Partition function of an Ising spin glass on a 2×4 square grid

Spins σ = ±1 on sites a to h have H = −ΣJσσ′ over 10 bonds.
J = 1: bf, cg, dh, fg
J = −1: ab, ae, bc, cd, ef, gh
Bound ln Z at kT = 2.

Bounds are rounded outwards (lower ones down, upper ones up), and the gaps between them come from the printed numbers.

As a trial state, keep only the tree ae, bc, cd, dh, ef, fg, gh. Correlations multiply along it, with t = tanh(1/2) = 0.4621, so the other bonds' J⟨σσ⟩ are: ab via efghdc, t⁷; bf via cdhg, −t⁵; cg via dh, t³. Gibbs–Bogoliubov adds (t³ − t⁵ + t⁷)/T to 8 ln 2 + 7 ln cosh(1/2), so ln Z ≥ 6.427. Retuning the tree's correlations gives 6.440, with gh moving most, to −0.56.

If a random tree contains each bond with probability ρ, then H is the mean of tree models with couplings J/ρ, and convexity bounds ln Z from above. With the two trees
ab, ae, bc, cd, cg, dh, fg
ab, bc, bf, cd, dh, ef, gh
equally likely, ln Z ≤ 8 ln 2 + 4 ln cosh(1/2) + 3 ln cosh(1) ≤ 7.327. Over all 56 spanning trees, ρ is the effective resistance: 33/56 on bf, cg; 5/7 on bc, fg; 41/56 on ab, ae, cd, dh, ef, gh. That gives 7.205.

Any n sites can hold Σρ ≤ n − 1, and within that limit the best ρ evens out |J|/ρ. The densest part is the whole graph, with Σ|J| = 10 for seven tree bonds. So ln Z ≤ 8 ln 2 + 7 ln cosh(5/7) ≤ 7.197, whatever the signs.

Splitting Z by the relative signs of some spins merges them into one, which feels the sum of their fields. Each line bounds one branch's ln Z with its own best ρ, after any constant ΣJσσ′/T among the merged spins.
b = g: field −a + 2f − h; 7 ln 2 + ln cosh(1) + 2 ln cosh(3/4) + 3 ln cosh(1/2) ≤ 6.1627
b = −g: field −a − 2c + h; 7 ln 2 + ln cosh(1) + 2 ln cosh(3/4) + 3 ln cosh(1/2) ≤ 6.1627
b = g = e: field −2a + f − h; 6 ln 2 + ln cosh(1) + 4 ln cosh(1/2) ≤ 5.0732
b = g = −e: field 3f − h; 6 ln 2 + ln cosh(3/2) + 3 ln cosh(1/2) ≤ 5.3747
b = −g = e: field −2a − 2c − f + h; 6 ln 2 + 2 ln cosh(1) + 2 ln cosh(3/4) + ln cosh(1/2) ≤ 5.6631
b = −g = −e: field −2c + f + h; 6 ln 2 + ln cosh(1) + 2 ln cosh(3/4) + ln cosh(1/2) ≤ 5.2294
b = g = e = d: field −2a − c + f; 5 ln 2 + ln cosh(1) + 2 ln cosh(1/2) ≤ 4.1398
b = g = e = −d: field −2a + c + f − 2h; 5 ln 2 + 2 ln cosh(1) + 2 ln cosh(1/2) ≤ 4.5736
b = g = −e = d: field −c + 3f; 5 ln 2 + ln cosh(3/2) + ln cosh(1/2) ≤ 4.4413
b = g = −e = −d: field c + 3f − 2h; 5 ln 2 + ln cosh(3/2) + ln cosh(1) + ln cosh(1/2) ≤ 4.8751
b = −g = e = d: field −2a − 3c − f + 2h; 5 ln 2 + ln cosh(3/2) + 2 ln cosh(1) + ln cosh(1/2) ≤ 5.3089
b = −g = e = −d: field −2a − c − f; 5 ln 2 + ln cosh(1) + 2 ln cosh(1/2) ≤ 4.1398
b = −g = −e = d: field −3c + f + 2h; 5 ln 2 + ln cosh(3/2) + ln cosh(1) + ln cosh(1/2) ≤ 4.8751
b = −g = −e = −d: field −c + f; 5 ln 2 + 2 ln cosh(1/2) ≤ 3.7060
The table sums Z over the branches, giving each its own retuned tree for the lower bound. The spins are picked greedily for the upper bound, in an untimed search. Gaps are relative to ln Z − 8 ln 2, which by enumeration is 1.155.
spins merged | ln Z ≥ | ln Z ≤ | gap | time
bg | 6.613 | 6.856 | 21% | 0.06 s
bge | 6.661 | 6.746 | 7.4% | 0.05 s
bged | 6.699 | 6.700 | 0.087% | 0.01 s

Of three rings of 4 bonds, abfe and bcgf are frustrated. Enumeration gives the levels −8 (×2), −6 (×12), −4 (×32), −2 (×52), … and ln Z = 6.700. Bethe's choice ρ = 1 gives 6.746, which the bounds already show to be too high. At other temperatures, without branching, ln Z is bounded as follows.
T | tree ≥ | exact | reweighted ≤
8 | 5.59 | 5.62 | 5.66
4 | 5.76 | 5.85 | 5.99
1 | 9.17 | 9.47 | 11.09
1/2 | 16.74 | 16.80 | 20.72